Handy–Bessis bounds for the well 0.1x¹⁰ + x⁸ + 0.5x²

A particle on the whole line has H = ½p² + V, with V = 0.1x¹⁰ + x⁸ + 0.5x² and ħ = m = 1. Bound the lowest level, E₀.

Bounds, including derived ones, are rounded outwards (lower ones down, upper ones up). Widths come from the printed numbers.

The lowest state has no node, so μₜ = ∫xᵗψ dx are the moments of a positive measure. For a test function h, (H − E)h = R with
  R = −0.5h″ + (0.1x¹⁰ + x⁸ + 0.5x² − E)h.
At E = E₀, ∫Rψ dx = 0. Taking h = xᵗ for even t gives
  0.1μₜ₊₁₀ + μₜ₊₈ + 0.5μₜ₊₂ − Eμₜ − 0.5t(t − 1)μₜ₋₂ = 0
With μ₀ = 1, in terms of E, μ₂, μ₄, μ₆ and μ₈,
  μ₁₀ = 10E − 5μ₂ − 10μ₈
  μ₁₂ = 10 − 100E + 50μ₂ + 10Eμ₂ − 5μ₄ + 100μ₈
  μ₁₄ = −100 + 1000E − 440μ₂ − 100Eμ₂ + 50μ₄ + 10Eμ₄ − 5μ₆ − 1000μ₈
  μ₁₆ = 1000 − 10000E + 4400μ₂ + 1000Eμ₂ − 350μ₄ − 100Eμ₄ + 50μ₆ + 10Eμ₆ + 9995μ₈
  μ₁₈ = −10000 + 99950E − 43975μ₂ − 10000Eμ₂ + 3500μ₄ + 1000Eμ₄ − 220μ₆ − 100Eμ₆ − 99900μ₈ + 10Eμ₈

Their Hankel matrix must be positive. For instance,
  μ₆μ₁₀ − μ₈² = 10Eμ₆ − 5μ₂μ₆ − 10μ₆μ₈ − μ₈² ≥ 0
  μ₈μ₁₂ − μ₁₀² = −100E² + 100Eμ₂ + 10μ₈ + 100Eμ₈ − 25μ₂² − 50μ₂μ₈ + 10Eμ₂μ₈ − 5μ₄μ₈ ≥ 0
Where that fails, some h has R > 0, which the integral above forbids at E₀. At E = 0.77,
  h = x⁴ − 4.9x² + 6.3
  h″ = 12x² − 9.8
  R = 0.1x¹⁴ + 0.51x¹² − 4.27x¹⁰ + 6.3x⁸ + 0.5x⁶ − 3.22x⁴ + 0.923x² + 0.049
R is positive, with minimum 0.037 at x ≈ ±0.707. As h > 0 too, the local energy E + R/h exceeds E, and E₀ > 0.77 (Barta).
At E = 0.97,
  h = x⁶ − 10x⁴ + 35x² − 36.5
  h″ = 30x⁴ − 120x² + 70
  R = 0.1x¹⁶ − 6.5x¹² + 31.35x¹⁰ − 36x⁸ − 5.97x⁶ + 12.2x⁴ + 7.8x² + 0.405
R is positive, with minimum 0.41 at x = 0. Here h changes sign at x ≈ ±1.34. Kept only where h < 0, so that hR < 0, the test function is a trial state of energy below E, so E₀ < 0.97.
At E = 0.9,
  h = x⁸ − 70x⁴ + 304x² − 339
  h″ = 56x⁶ − 840x² + 608
  R = 0.1x¹⁸ + x¹⁶ − 7x¹⁴ − 39.6x¹² + 270.6x¹⁰ − 339.9x⁸ − 63x⁶ + 215x⁴ − 23.1x² + 1.1
R is positive, with minimum 0.47 at x ≈ ±0.236. Here h changes sign at x ≈ ±1.38, so E₀ < 0.9.
The table has the best bounds found as more moments are used, each with an exactly checked h. Diagonalization guides the search for E. The interval's width is relative to the first excitation energy, E₁ − E₀ ≈ 2.23.

moments up to | largest parity block | E₀ | width | seconds
x¹⁰ | 3 | ≥ −0.1 | — | 0.03
x¹² | 4 | ≥ −0.1 | — | 0.03
x¹⁴ | 4 | ≥ 0.786 | — | 0.04
x¹⁶ | 5 | [0.796, 0.94] | 0.065 | 0.04
x²⁰ | 6 | [0.796, 0.847] | 0.023 | 0.05
x²⁴ | 7 | [0.8312, 0.842] | 0.0048 | 0.06
x²⁸ | 8 | [0.8338, 0.83509] | 5.8×10⁻⁴ | 0.08
x³² | 9 | [0.83450, 0.83470] | 9.0×10⁻⁵ | 0.1
x⁴⁰ | 11 | [0.8345885, 0.8345935] | 2.2×10⁻⁶ | 0.1

Any positive factor may multiply both the measure and the test function, which changes the recursion. With moments up to x¹⁶, and factors scaled to the diagonalized state's size:

factor | E₀ | width
exp(−0.5x²) | [0.76, 0.99] | 0.10
exp(−x²) | [0.69, 0.91] | 0.099
exp(−3x²) | [0.785, 1.17] | 0.17
exp(−0.4x⁴) | [0.60, 0.93] | 0.15
exp(−x⁴) | [−12.7, 0.96] | 6.1
exp(−3x⁴) | ≤ 1.4 | —

None of these factors narrows the interval.

E₀ is concave in the coefficient of x⁸ in V, with slope ⟨x⁸⟩. The same method gives E₀ ≥ 0.8235207 at 0.9 and E₀ ≥ 0.8449861 at 1.1. The chords to E₀ ≤ 0.8345935 at 1 put ⟨x⁸⟩ in [0.1039, 0.1108], and diagonalization gives 0.1072.

Let E* be the lowest level for odd states. With test functions x h,
  R = −0.5h″ − x⁻¹h′ + (0.1x¹⁰ + x⁸ + 0.5x² − E)h
  0.1μₜ₊₁₀ + μₜ₊₈ + 0.5μₜ₊₂ − Eμₜ − 0.5t(t + 1)μₜ₋₂ = 0
  μ₁₀ = 10E − 5μ₂ − 10μ₈
  μ₁₂ = 30 − 100E + 50μ₂ + 10Eμ₂ − 5μ₄ + 100μ₈
  μ₁₄ = −300 + 1000E − 400μ₂ − 100Eμ₂ + 50μ₄ + 10Eμ₄ − 5μ₆ − 1000μ₈
At E = 2.9,
  h = x⁸ − 30x⁶ + 300x⁴ − 940x² + 960
  h′ = 8x⁷ − 180x⁵ + 1200x³ − 1880x
  h″ = 56x⁶ − 900x⁴ + 3600x² − 1880
  R = 0.1x¹⁸ − 2x¹⁶ + 206x¹² − 843.5x¹⁰ + 942.1x⁸ + 201x⁶ − 710x⁴ + 206x² + 36
R is positive, with minimum 9.8 at x ≈ ±0.842. Also h > 0, so E* > 2.9.
At E = 3.24,
  h = x⁶ − 8.5x⁴ + 24.1x² − 22.6
  h′ = 6x⁵ − 34x³ + 48.2x
  h″ = 30x⁴ − 102x² + 48.2
  R = 0.1x¹⁶ + 0.15x¹⁴ − 6.09x¹² + 21.84x¹⁰ − 22.1x⁸ − 7.49x⁶ + 18.59x⁴ − 4.384x² + 0.924
R is positive, with minimum 0.43 at x ≈ ±1.18. Here h changes sign at x ≈ ±1.51, so E* < 3.24.
Moments up to x⁴⁰ put E* in [3.061529, 3.0615493], and E* − E₀ in [2.2269355, 2.2269608].